Positive kernels for the spin-1 chain with Heisenberg couplings 1/r², short-range biquadratic bonds and single-ion anisotropy

Each site n ∈ ℤ has a spin Sₙ of length 1 (ħ = 1), and

H = Σₙ Σᵣ J(r) Sₙ·Sₙ₊ᵣ + Σₙ [0.5 (Sₙ·Sₙ₊₁)² + (Sᶻₙ)²],

with J(r) = 1/r² for every r ≥ 1. Bound the ground-state energy per site, e, with no cut-off on the range.

Bounds are rounded outwards (lower ones down, upper ones up), and each term of a lower bound, such as the self-energy, is rounded down. Gaps and percentages come from the printed numbers.

For a block of ℓ adjacent spins with total spin T, let Q(ℓ) = T² ≥ 0. Summed over positions, it holds each pair at distance r < ℓ with weight 2(ℓ − r), and each Sₙ² with weight ℓ. Since J = 1, 1/4, 1/9, 1/16, 1/25, 1/36, … is convex, the numbers a(ℓ) = [J(ℓ − 1) − 2J(ℓ) + J(ℓ + 1)]/2 are positive: a(4) = 47/3600, a(5) = 37/7200, a(6) ≈ 0.00243, a(7) ≈ 0.00129, …. Per site, the sum of a(ℓ)Q(ℓ) over ℓ ≥ 4 is ½G(0) Sₙ² + Σᵣ G(r) Sₙ·Sₙ₊ᵣ, where G equals J for r ≥ 3 and continues inwards along a straight line, G(2) = 23/144, G(1) = 5/24 and G(0) = 37/144. G is called a positive kernel because this operator is nonnegative.

Taking that operator out of H leaves J − G = 19/24 at r = 1 and 13/144 at r = 2, the short-range terms, and the self-energy −(37/288) Sₙ² = −37/144. Apart from that constant, this is the sum of the translates of

K = (19/48) (S₁·S₂ + S₂·S₃) + (13/144) S₁·S₃ + (1/4) [(S₁·S₂)² + (S₂·S₃)²] + (1/3) [(Sᶻ₁)² + (Sᶻ₂)² + (Sᶻ₃)²],

and so at least K's lowest level per site. The sectors of K begin at 41/144 ≈ 0.2847 for total Sᶻ = 0 (7 states), 0.398 for ±1 (6), 31/36 ≈ 0.861 for ±2 (3) and 343/144 ≈ 2.382 for ±3 (1). So e ≥ 0.2847 − 0.257 = 0.0277.

A matrix-product state of bond dimension 24, with blocks of over 49 spins bounded piecewise by Cauchy–Schwarz, gives e ≤ 0.275. It has ⟨Q(4)⟩ = 2.27, ⟨Q(5)⟩ = 2.38, ⟨Q(6)⟩ = 2.61, ⟨Q(7)⟩ = 2.79 and ⟨Q(12)⟩ = 3.71. Its Σ a(ℓ)⟨Q(ℓ)⟩ over 4 ≤ ℓ ≤ 49 is 0.060, which is 24% of the gap from 0.275 down to 0.0277.

Using only blocks with ℓ ≥ 6 gives G(0), …, G(4) ≈ 0.10111, 0.0889, 0.0767, 0.0644, 0.0522, so J − G ≈ 0.9111, 0.1733, 0.0467, 0.0103. Sharing each remaining term unevenly among its copies on five spins gives

K = 0.155 S₁·S₂ + 0.30055 S₂·S₃ + 0.30055 S₃·S₄ + 0.155 S₄·S₅ + 0.045 S₁·S₃ + 0.0833 S₂·S₄ + 0.045 S₃·S₅ + 0.02335 S₁·S₄ + 0.02335 S₂·S₅ + 0.0103 S₁·S₅ + 0.105 (S₁·S₂)² + 0.145 (S₂·S₃)² + 0.145 (S₃·S₄)² + 0.105 (S₄·S₅)² + 0.08 (Sᶻ₁)² + 0.24 (Sᶻ₂)² + 0.36 (Sᶻ₃)² + 0.24 (Sᶻ₄)² + 0.08 (Sᶻ₅)².

The lowest sectors of K begin at 0.3151 for total Sᶻ = 0, 0.316 for ±1, 0.506 for ±2 and 0.689 for ±3. So e ≥ 0.3151 − 0.1012 (self-energy) − 0.0003 (rounding of the couplings) = 0.2136.

Below, couplings that fit in a cluster are bounded by minimizing over density matrices with equal left and right marginals. The longer ones are each set to their least value, −2 J(r), or absorbed in a kernel that equals J at those distances. It is the straight line, or an optimized one that may hold any squares of weighted sums of 25 adjacent spins. A gap is the distance to 0.275 as a fraction of that bound's depth below the infinite-temperature energy of 4/3.

spins | ΣJ beyond the cluster | bond by bond | gap | straight line | gap | optimized | gap | its time
3 | 0.39 | −0.874 | 109% | 0.0277 | 23% | 0.069 | 19% | 0.1 s
4 | 0.28 | −0.357 | 60% | 0.149 | 12% | 0.160 | 11% | 0.2 s
5 | 0.22 | −0.212 | 46% | 0.218 | 5.4% | 0.225 | 4.7% | 0.5 s

Altogether 0.225 ≤ e ≤ 0.275. The lower bound comes from the table's optimized entry for five spins, by a separate certificate that is not printed. On five spins the optimized kernel leaves a gap of 0.050, 9.7 times smaller than the 0.487 from bounding far bonds one by one. The kernels there, and the uncertified means of Sₙ·Sₙ₊ᵣ, are:

r | J | straight-line G | optimized G | mean with the optimized G | in the trial state
0 | – | 0.101 | 0.088 | – | –
1 | 1.0 | 0.089 | 0.082 | −0.933 | −1.006
2 | 0.25 | 0.077 | 0.073 | −0.182 | −0.034
3 | 0.11 | 0.064 | 0.063 | 0.363 | 0.219
4 | 0.063 | 0.052 | 0.052 | −0.193 | −0.122